Weighted Anderson clusters for the spin-1 Heisenberg dimerized J₁–J₂ chain

Each cell n ∈ ℤ has spins aₙ and bₙ of length 1 (ħ = 1), and

H = Σₙ [aₙ·bₙ − 2 bₙ·aₙ₊₁ + 0.5 (aₙ·aₙ₊₁ + bₙ·bₙ₊₁)].

Bound the ground-state energy per cell, e, by sharing each coupling among its copies in a finite cluster, equally and then optimally.

Gaps and percentage ranges come from the printed, rounded bounds, and the ranges are rounded outwards (lower ends down, upper ends up).

If the translates of K add up to H, then e is at least K's lowest level. All bounds are verified and rounded outwards. On the consecutive sites a₁, b₁, a₂, b₂ (written a₁…b₂), equal shares give

K = (1/2) (a₁·b₁ + a₂·b₂ + a₁·a₂ + b₁·b₂) − 2 b₁·a₂.

For total spin 0, with a₁ + b₁ of length 0, 1 or 2, the matrix is [[−2, −2√3, 0], [−2√3, −1/2, −√15/2], [0, −√15/2, 5/2]]. The sectors of K begin at −5 for total spin 0 (3 multiplets), −4.5 for 1 (6), −3.5 for 2 (6), −2 for 3 (3) and 0 for 4 (1). So e ≥ −5.

On a₁…a₃, equal shares give

K = (1/2) (a₁·b₁ + a₂·b₂ + b₁·b₂) − b₁·a₂ − b₂·a₃ + (1/4) (a₁·a₂ + a₂·a₃).

The lowest sectors of K begin at −4.029 for total spin 0 (6 multiplets), −4.7162 for 1 (15), −4.081 for 2 (15) and −3.099 for 3 (10). So e ≥ −4.717.

The lowest multiplet has ⟨a₁·b₁⟩ = −1.47 and ⟨a₂·b₂⟩ = −1.38; ⟨b₁·a₂⟩ = 0.988 and ⟨b₂·a₃⟩ = 0.981; ⟨a₁·a₂⟩ = −1.287 and ⟨a₂·a₃⟩ = −1.306. To first order, moving part of a positive coupling to a copy with a higher mean, or of a negative coupling to a copy with a lower mean, raises the level. Optimizing and rounding gives

K = 0.3 a₁·b₁ + 0.7 a₂·b₂ + 0.6 b₁·a₂ − 2.6 b₂·a₃ + 0.4 a₁·a₂ + 0.1 a₂·a₃ + 0.5 b₁·b₂.

The lowest sectors of K begin at −4.028 for total spin 0, −4.6951 for 1, −4.623 for 2 and −4.105 for 3. So e ≥ −4.696. This cluster's −4.694 in the table below uses the shares before rounding.

Matrix-product states of bond dimension χ give e ≤ −4.256 (χ = 2), −4.434 (χ = 4), −4.467 (χ = 8), −4.474 (χ = 16) and −4.477 (χ = 32 to 48). For 7 of the 12 clusters tried, picked by their results, the table has the lower bound with equal shares, that level's total spin, and the bound with optimized shares. A gap is the distance to −4.477 as a fraction of |e| ≈ 4.477.

cluster | spins | states | equal shares | total spin | gap | optimized | gap | time
a₁…b₂ | 4 | 81 | −5 | 0 | 12% | −5 | 12% | 0.01 s
a₁…a₃ | 5 | 243 | −4.717 | 1 | 5.4% | −4.694 | 4.8% | 0.07 s
b₁…a₄ | 6 | 729 | −4.592 | 2 | 2.6% | −4.587 | 2.5% | 0.1 s
a₁…a₄ | 7 | 2187 | −4.628 | 1 | 3.4% | −4.582 | 2.3% | 0.4 s
a₁…b₄ | 8 | 6561 | −4.674 | 0 | 4.4% | −4.582 | 2.3% | 3 s
b₁…a₅ | 8 | 6561 | −4.617 | 0 | 3.1% | −4.582 | 2.3% | 2 s
a₁…a₅ | 9 | 19683 | −4.591 | 1 | 2.5% | −4.547 | 1.6% | 6 s

So −4.547 ≤ e ≤ −4.477. The lower bound comes from the row a₁…a₅, whose shares are listed below. Optimized, b₁…a₄ already beats the −4.591 of nine spins with equal shares. On a₁…a₄ optimizing gains 0.046. With the rest kept equal, reweighting aₙ·bₙ alone recovers 72% of the unrounded gain; bₙ·aₙ₊₁ alone, 3%; aₙ·aₙ₊₁ and bₙ·bₙ₊₁ alone, 25%.

On a₁…a₅, the rounded shares below, listed from left to right, prove e ≥ −4.547. At the optimum, some state of the lowest level gives all copies of a term one mean. The means are uncertified.

term | copies' means at equal shares | new shares | common mean at the optimum | trial state
aₙ·bₙ | −1.56, −1.36, −1.33, −1.40 | 0.05, 0.3, 0.43, 0.22 | −1.387 | −1.372
bₙ·aₙ₊₁ | 0.98, 0.97, 0.97, 0.99 | 0.16, −1.48, −0.33, −0.35 | 0.978 | 0.972
aₙ·aₙ₊₁ | −1.32, −1.18, −1.13, −1.31 | 0.08, 0.07, 0.28, 0.07 | −1.203 | −1.161
bₙ·bₙ₊₁ | −1.21, −1.14, −1.25 | 0.23, 0.13, 0.14 | −1.202 | −1.161

The classical energy is −4, so fluctuations deepen it by 11.9 to 13.7%. Linear spin-wave theory gives −4.4398, above [−4.547, −4.477].

With coupling J on aₙ·aₙ₊₁ and bₙ·bₙ₊₁, the cluster a₁…a₃ has these rounded best shares. The upper bounds use χ ≤ 16.

J | equal-share bound | shares of aₙ·bₙ | bₙ·aₙ₊₁ | aₙ·aₙ₊₁ | e ≥ | e ≤
0.25 | −4.077 | 0.25, 0.75 | −0.25, −1.75 | 0.25, 0 | −4.062 | −3.905
0.75 | −5.390 | 0.35, 0.65 | 0.8, −2.8 | 0.45, 0.3 | −5.364 | −5.061
1 | −6.089 | 0.42, 0.58 | 0.98, −2.98 | 0.5, 0.5 | −6.066 | −5.661
1.5 | −7.540 | 0.4, 0.6 | −0.1, −1.9 | 0.75, 0.75 | −7.530 | −6.890